Does a four-body molecule of mass ratio 5/2 lie below its two atoms?

In the 3D continuum and in atomic units, two particles of mass 5/2 and charge 1 and two of mass 1 and charge −1 interact by Coulomb forces alone. No exchange symmetry is imposed. Bound E, the bottom of the spectrum at zero total momentum.

Final and intermediate bounds are rounded outwards (lower ones down, upper ones up), with their coefficients rounded in the safe direction. Percentages come from the printed bounds, and any after "at least" is rounded down.

1. Hylleraas and Ore's state. Call the positive particles 3 and 4, a distance R apart. Take ψ = φ + χ, with φ = exp(−(9r₁₃ + 2r₁₄ + 9r₂₄ + 2r₂₃)/2) and χ the same with 1 and 2 swapped. ψ is also unchanged by swapping 3 with 4, or (1, 2) with (3, 4). So the two repulsions, the four attractions and the four ⟨p²⟩ are each equal, and χ² counts as φ². At fixed R the integrals over 1 and 2 factor into convolutions, here divided by 4π.
For φ², in units of 2/456533, e^(−9r) with e^(−2r) gives f = −(72/R − 693)e^(−2R) + (72/R + 154)e^(−9R). A factor 1/r on the first gives g = −(154/R − 5929/2)e^(−2R) + (154/R)e^(−9R) and one on the second gives h = (693/R)e^(−2R) − (693/R + 5929/2)e^(−9R).
The norm is ∫f²R² ≈ 10451.0, each repulsion is ∫f²R = 19689817/1296 + 5184·ln(121/72) ≈ 17883.9, and the attractions are ∫fgR² ≈ 48770.8 and ∫fhR² ≈ 18286.8. By parts, each p² gives (9∫fgR² + 2∫fhR²)/2 ≈ 237755.
For φχ, in units of 1/7986, e^(−11r/2) with e^(−11r/2) gives f = (12 + 66R + 121R²)e^(−11R/2). A factor 1/r on the first gives g = (66 + 363R)e^(−11R/2).
The norm is ∫f²R² = 432/121, each repulsion is ∫f²R = 1200/121, and the attractions are ∫fgR² = 1512/121. With θ the angle at 1, ∇₁φ·∇₁χ = (9 + (85/4)·cos θ)φχ, and by parts 1 + cos θ averages like 4/(11r₁₃). So each p² gives (85/11)∫fgR² − (49/4)∫f²R² = 70308/1331.
Adding them with the weights 1 and (343/12)², the squared ratio of their units, ⟨pᵢ²⟩ ≤ 21.0140 for all four, and the four attractions less the two repulsions are at least 9.19957. As Σ 1/(2mᵢ) = 1.4, the best dilation gives E ≤ −9.19957²/(4·1.4·21.0140) ≤ −0.7191.

2. Equal shares. Drop the repulsions, and let each particle split its kinetic energy equally among its attractive pairs. Each of the 4 pairs is a hydrogen atom, ak² − 1/r ≥ −1/(4a), where k is conjugate to r and a = 1/10 + 1/4 = 0.35. So E ≥ −4/(4·0.35) = −20/7 ≥ −2.8572.

3. Tuned shares. Write the momenta as Q/2 + uᵢ for the positive particles and −Q/2 + vⱼ for the negative ones, where Σ uᵢ = Σ vⱼ = 0. Let S = Σ uᵢ² and S′ = Σ vⱼ². The commutators of rᵢⱼ with uᵢ, −vⱼ and Q are 1/2, 1/2 and 1 times the canonical one. The kinetic energy is S/5 + S′/2 + 0.35Q². Since (1/2)·0.449 + (1/2)·0.71 + 0.4205 = 1, k = 0.449uᵢ − 0.71vⱼ + 0.4205Q is conjugate to rᵢⱼ, and Σ k² ≤ 0.40321S + 1.0082S′ + 0.70729Q². With a = 0.494, aΣ k² is at most the kinetic energy, term by term, so E ≥ −4/(4·0.494) = −500/247 ≥ −2.0243.

4. Onsager's argument. Split 1/r = w + s with s = δ/(e^(δr) − 1). At wavenumber cδ, w's Fourier transform is proportional to 1/c² − Σ 2n/(n² + c²)², which is positive (Mathieu). So Σ qᵢqⱼw ≥ 0 with i = j included, and w(0) = δ/2. The w terms of all pairs are at least −(2 + 2)δ/4. Of the s terms keep only the attractions, with the last step's a and Hulthén's ak² − s ≥ −(1 − aδ)²/(4a):
E ≥ −4(1 − 0.494δ)²/(4·0.494) − δ ≥ −2.0243 + δ − 0.494δ². At δ = 1, E ≥ −1.5183.

Result: −1.5183 ≤ E ≤ −0.7191. Relative to the binding of two separate atoms, 5/7, the gaps are 299% (equal shares), 183% (tuned shares) and 112% (Onsager). Two separate atoms of reduced mass 5/7 have the energy −5/7. The trial state is at least 0.67% lower, so the system can't split that way (an ion and a free particle aren't examined). Both energies scale with the reduced mass, so that holds at every mass ratio.